Casimir inequalities for the spin-(2, 3/2, ½, 3/2) Heisenberg chain of corner-sharing pentagons

Each cell n ∈ ℤ has spins aₙ, bₙ, cₙ and dₙ of lengths 2, 3/2, ½ and 3/2 (ħ = 1), and

H = Σₙ [aₙ·bₙ + bₙ·dₙ + dₙ·aₙ₊₁ + aₙ·cₙ + cₙ·aₙ₊₁].

Bound the ground-state energy per cell, e, in exact rationals by adding angular momenta.

Bounds and percentage ranges are rounded outwards (lower ends down, upper ends up), but a fraction's decimal after ≈ is rounded to the nearest. The gap and percentages come from the printed bounds.

Averaged over n, let x = ⟨aₙ·bₙ + dₙ·aₙ₊₁⟩/2, y = ⟨bₙ·dₙ⟩ and z = ⟨aₙ·cₙ + cₙ·aₙ₊₁⟩/2, so that e = 2x + y + 2z. A block here is two groups of spins, with one coupling inside each and one between them. The pairs in a group of total length A add up to [A(A + 1) − Σs(s + 1)]/2, and groups of lengths A ≥ B have a scalar product in [−B(A + 1), AB]. A block's lowest level, averaged over its images under the lattice's symmetries, is a linear inequality on the means, and a linear program combines these.

Single bonds give x ≥ −9/2, y ≥ −15/4 and z ≥ −3/2, so e ≥ −9 − 15/4 − 3 = −63/4 = −15.75.

Blocks of three spins:
- a₂·(d₁ + b₂) ≥ −2×(3 + 1), so x ≥ −4 (the last optimum had −9/2).
- b₁·(a₁ + d₁) ≥ −3/2×(7/2 + 1), so x + y ≥ −27/4 (was −33/4).
- c₁·(a₁ + a₂) ≥ −½×(4 + 1), so z ≥ −5/4 (was −3/2).
Then e = x + (x + y) + 2z ≥ −4 − 27/4 − 5/2 = −53/4 = −13.25. An optimal point is x = −4, y = −11/4, z = −5/4.

Blocks of four spins:
- a₂·(c₁ + d₁ + b₂) ≥ −2×(7/2 + 1), so 2x + z ≥ −9 (was −37/4).
Then e = (x + y) + (1/2)(2x + z) + (3/2)z ≥ −27/4 − 9/2 − 15/8 = −105/8 = −13.125. An optimal point is x = −31/8, y = −23/8, z = −5/4.

Blocks of five spins:
- a₂·(c₁ + d₁ + b₂ + c₂) ≥ −2×(4 + 1), so x + z ≥ −5 (was −41/8).
Then e = (x + y) + (x + z) + z ≥ −27/4 − 5 − 5/4 = −13. An optimal point is x = −15/4, y = −3, z = −5/4. Such blocks of six gain nothing in x, y and z alone.

Bring in the uncoupled p = ⟨bₙ·cₙ + cₙ·dₙ⟩/2 and q = ⟨aₙ·dₙ + bₙ·aₙ₊₁⟩/2, which must cancel in the end:
- With a₁ + d₁ of length ½, 3/2, 5/2 or 7/2, 7 b₁·(a₁ + d₁) + 3 a₁·d₁ is at least −35/4 − 27/2 = −89/4, −105/4 − 9 = −141/4, −147/4 − 3/2 = −153/4 or −189/4 + 9 = −153/4, so 7x + 7y + 3q ≥ −153/4.
- With a₁ + b₁ of length ½, 3/2, 5/2 or 7/2, 3 c₁·(a₁ + b₁) + a₁·b₁ is at least −9/4 − 9/2 = −27/4, −15/4 − 3 = −27/4, −21/4 − 1/2 = −23/4 or −27/4 + 3 = −15/4, so x + 3z + 3p ≥ −27/4.
- With a₁ + c₁ of length 3/2 or 5/2, −5 d₁·(a₁ + c₁) + 3 a₁·c₁ is at least −45/4 − 9/2 = −63/4 or −75/4 + 3 = −63/4, so 3z − 5p − 5q ≥ −63/4.
Then e = (1/7)(7x + 7y + 3q) + (6/7)(x + z) + (1/7)(x + 3z + 3p) + (16/35)z + (3/35)(3z − 5p − 5q) ≥ −153/28 − 30/7 − 27/28 − 4/7 − 27/20 = −1769/140 ≈ −12.6357. An optimal point is x = −15/4, y = −369/140, z = −5/4, p = 1/4, q = 43/20.

Bring in the uncoupled r = ⟨cₙ·bₙ₊₁ + dₙ·cₙ₊₁⟩/2 and t = ⟨cₙ·cₙ₊₁⟩, which must cancel in the end:
- With c₁ + a₂ + c₂ of length 1, 2 or 3, (d₁ + b₂)·(c₁ + a₂ + c₂) + 2 (c₁·a₂ + c₁·c₂ + a₂·c₂) is at least −4 − 11/2 = −19/2, −8 − 3/2 = −19/2 or −12 + 9/2 = −15/2, so x + 2z + p + r + t ≥ −19/4.
- With c₁ + a₂ of length 3/2 or 5/2, 5 (c₁ + a₂)·(d₁ + b₂ + c₂) + 9 c₁·a₂ is at least −135/4 − 27/2 = −189/4 or −225/4 + 9 = −189/4, so 10x + 14z + 5p + 5r + 5t ≥ −189/4.
- With b₁ + d₁ of length 0, 1, 2 or 3, −4 c₁·(b₁ + d₁) + b₁·d₁ is at least 0 − 15/4 = −15/4, −2 − 11/4 = −19/4, −4 − 3/4 = −19/4 or −6 + 9/4 = −15/4, so y − 8p ≥ −19/4.
- With c₁ + d₁ of length 1 or 2, −4 c₂·(c₁ + d₁) + c₁·d₁ is at least −2 − 5/4 = −13/4 or −4 + 3/4 = −13/4, so p − 4r − 4t ≥ −13/4.
Then e = (182/1367)(7x + 7y + 3q) + (604/1367)(x + 2z + p + r + t) + (428/6835)(10x + 14z + 5p + 5r + 5t) + (93/1367)(y − 8p) + (546/6835)(3z − 5p − 5q) + (258/1367)(p − 4r − 4t) ≥ −13923/2734 − 2869/1367 − 20223/6835 − 1767/5468 − 17199/13670 − 1677/2734 = −67501/5468 ≈ −12.3447.

All two-group blocks of up to six among seven consecutive spins (ordered a₁, b₁, c₁, d₁, a₂, …), with 15 unknowns, give e ≥ −11.8613 from 15 inequalities, a separate certificate that is not printed. The uncoupled p, q, r and t were picked with hindsight, by trying subsets of the means in this program's certificate.

From above, take products of blocks in which two groups at full length are coupled to their least total spin. The projection theorem gives the moments, and a bond between blocks has their product. Periods of 1 and 2 cells were searched.
- Single spins, repeated every two cells: point a₁, d₁, b₂, c₂ up and b₁, c₁, a₂, d₂ down. Then x = −3, y = −9/4 and z = (−2×1 + 2×1)/4 = 0, so e ≤ −33/4 = −8.25.
- Pairs, repeated every two cells: couple a₂ with c₁ to total spin 3/2, pointing down, so that ⟨c₁·a₂⟩ = −3/2, ⟨aᶻ₂⟩ = −9/5 and ⟨cᶻ₁⟩ = 3/10; likewise a₃ with c₂, pointing up; point d₁, b₂ up and b₁, d₂ down. Then x = −27/10, y = −9/4 and z = (2×27/50 − 2×3/2)/4 = −12/25, so e ≤ −861/100 = −8.61.
- Up to five spins, repeated every two cells: couple d₁ + b₂ + c₂ (spin 7/2) with a₂ to total spin 3/2, pointing down, so that, for example, ⟨d₁·a₂⟩ = −27/7, ⟨a₂·c₂⟩ = −9/7, ⟨dᶻ₁⟩ = −81/70, ⟨cᶻ₂⟩ = −27/70 and ⟨aᶻ₂⟩ = 6/5; likewise d₂ + b₃ + c₃ with a₃, pointing up. Then x = −27/7, y = −6561/4900 and z = (−2×9/7 + 2×81/175)/4 = −72/175, so e ≤ −48393/4900 ≈ −9.8761.

Numerically, locally translation-invariant density matrices on 7 spins certify e ≥ −11.277 (4 s for the best cluster tried), and a matrix-product state of bond dimension 32 certifies e ≤ −11.017 (2 s). The gap between the rational bounds −11.8613 (from all two-group blocks) and −48393/4900 is 1.99, about 18% of |e| ≈ 11.017. By the numerical bounds, the rational lower bound's own error is 29 to 43% of that gap.

The matrix-product state has x = −3.465, y = −2.570, z = −0.759, p = 0.172, q = 1.824, r = 0.311 and t = 0.130 (uncertified). Its excess over −67501/5468 is the sum of each inequality's slack times its multiplier:

inequality | slack | multiplier | product
7x + 7y + 3q ≥ −153/4 | 1.477 | 182/1367 | 0.197
x + 2z + p + r + t ≥ −19/4 | 0.380 | 604/1367 | 0.168
10x + 14z + 5p + 5r + 5t ≥ −189/4 | 5.039 | 428/6835 | 0.316
y − 8p ≥ −19/4 | 0.804 | 93/1367 | 0.055
3z − 5p − 5q ≥ −63/4 | 3.493 | 546/6835 | 0.279
p − 4r − 4t ≥ −13/4 | 1.658 | 258/1367 | 0.313

These products, from the rounded means, add up to 1.328.

With coupling J on the z bonds, e = 2x + y + 2Jz. Leaving out the uncoupled pairs, the inequalities above give:

J | optimal x, y, z | e ≥
0 to 1/2 | −4, −11/4, −1 | −43/4 − 2J
1/2 to 4 | −15/4, −3, −5/4 | −21/2 − (5/2)J